Ground state of 14 particles with the Yukawa repulsion exp(−2r)/r on an open cylinder

14 identical classical particles lie on the cylinder ρ = 1, 0 ≤ z ≤ 1 (ρ is the distance from the z axis). Each of the 91 pairs adds v = exp(−2r)/r, with r the straight-line distance. Enclose the lowest energy E₀ over all configurations.

Bounds, including the cost of any other n, are rounded outwards (lower ones down, upper ones up). Gaps come from the printed bounds.

The tangent in r² at r = 1.64 gives v ≥ 0.072044 − 0.018256r² (rounded outwards). All points lie in a ball of squared radius 1.25, so Σ_pairs r² ≤ 245, and E₀ ≥ 2.08. A regular 14-gon at ρ = 1 has the distances 0.445, 0.868, 1.247, 1.564, 1.802, 1.95, 2. Unrounded, they give v = 0.923, 0.203, 0.0662, 0.0280, 0.0151, 0.0104, 0.00916, so E₀ ≤ 17.6.

The best of 600 numerical descents (point group D7d), with its particles grouped by place on the meridian, and with distances and energies from the unrounded positions:
particles | ρ | z | azimuths φ (°) | nearest r | Σv within
7 | 1 | 0 | 0 51 103 154 206 257 309 | 0.868 | 1.691126
7 | 1 | 1 | 26 77 129 180 231 283 334 | 0.868 | 1.691126
Pairs between rows add 1.936816. The total, verified and rounded up, gives E₀ ≤ 5.31907.

Let K(x, x′) = Σ_m K_m(s, s′) cos m(φ − φ′), s being the place on the meridian. If each K_m is a positive semidefinite form in a few functions of s, then Σ_ij K, with i = j included, is a sum of squares. Subtracting it and sharing the one-body terms among the pairs gives E₀ ≥ 91 min [v − 2K(x, x′) + W(x) + W(x′)] with W = −K(x, x)/13. With functions adapted to the trial configuration above, a semidefinite program picks K at sampled positions, and the minimum is then bounded rigorously on small cells that cover all positions. Its dual, the relaxed optimum, is a pair distribution that no configuration need have. The table gives its (uncertified) particle count and mean z in zones cut midway between the rows above. Gaps are relative to 14a|v′(a)| = 7.78, with a = 0.868 the median nearest distance.
functions for m = 0, 1, … | relaxed optimum | lower bound | gap | seconds
3 2 1 | 7 at ≈0, 7 at 1 | 3.46 | 24% | 5.4
3 2 2 2 1 | 7 at ≈0, 7 at 1 | 4.911 | 5.2% | 5.3
5 3 3 3 2 2 2 | 7 at ≈0, 7 at 1 | 5.31873 | 0.0044% | 5.9

A harmonic costs nothing on a thin ring where its own sum vanishes. On the trial's first row of 7, the unrounded angles give Σ_ij cos m(φ − φ′) = 0 for m = 1 to 6. Most of the best kernel's gap of 0.00034 is lost in passing from sampled positions to whole cells.

The number n of particles with z < 0.5 is 7 in the trial and 7 in the best kernel's relaxed optimum. Once n is fixed, pairs with two, one or no particles there can have separate minima. For n = 7 a new kernel gives 21 × 0.05434753 + 49 × 0.06205879 + 21 × 0.05412308 ≥ 5.31876. One more kernel is made for n = 0 to 6 together and one for n = 8 to 14 together (19 s in all), and each n takes the best bound from any kernel, the earlier ones included:
n | E, at least
0 to 4 | 6.30353
5 | 5.92078
6 | 5.54983
7 | 5.31876
8 | 5.54022
9 | 5.91092
10 to 14 | 6.29379
Every ground state thus has n = 7, and any other n costs at least 0.22 more. In all, 5.31876 ≤ E₀ ≤ 5.31907, a gap of 0.0040% against the tangent's 42%.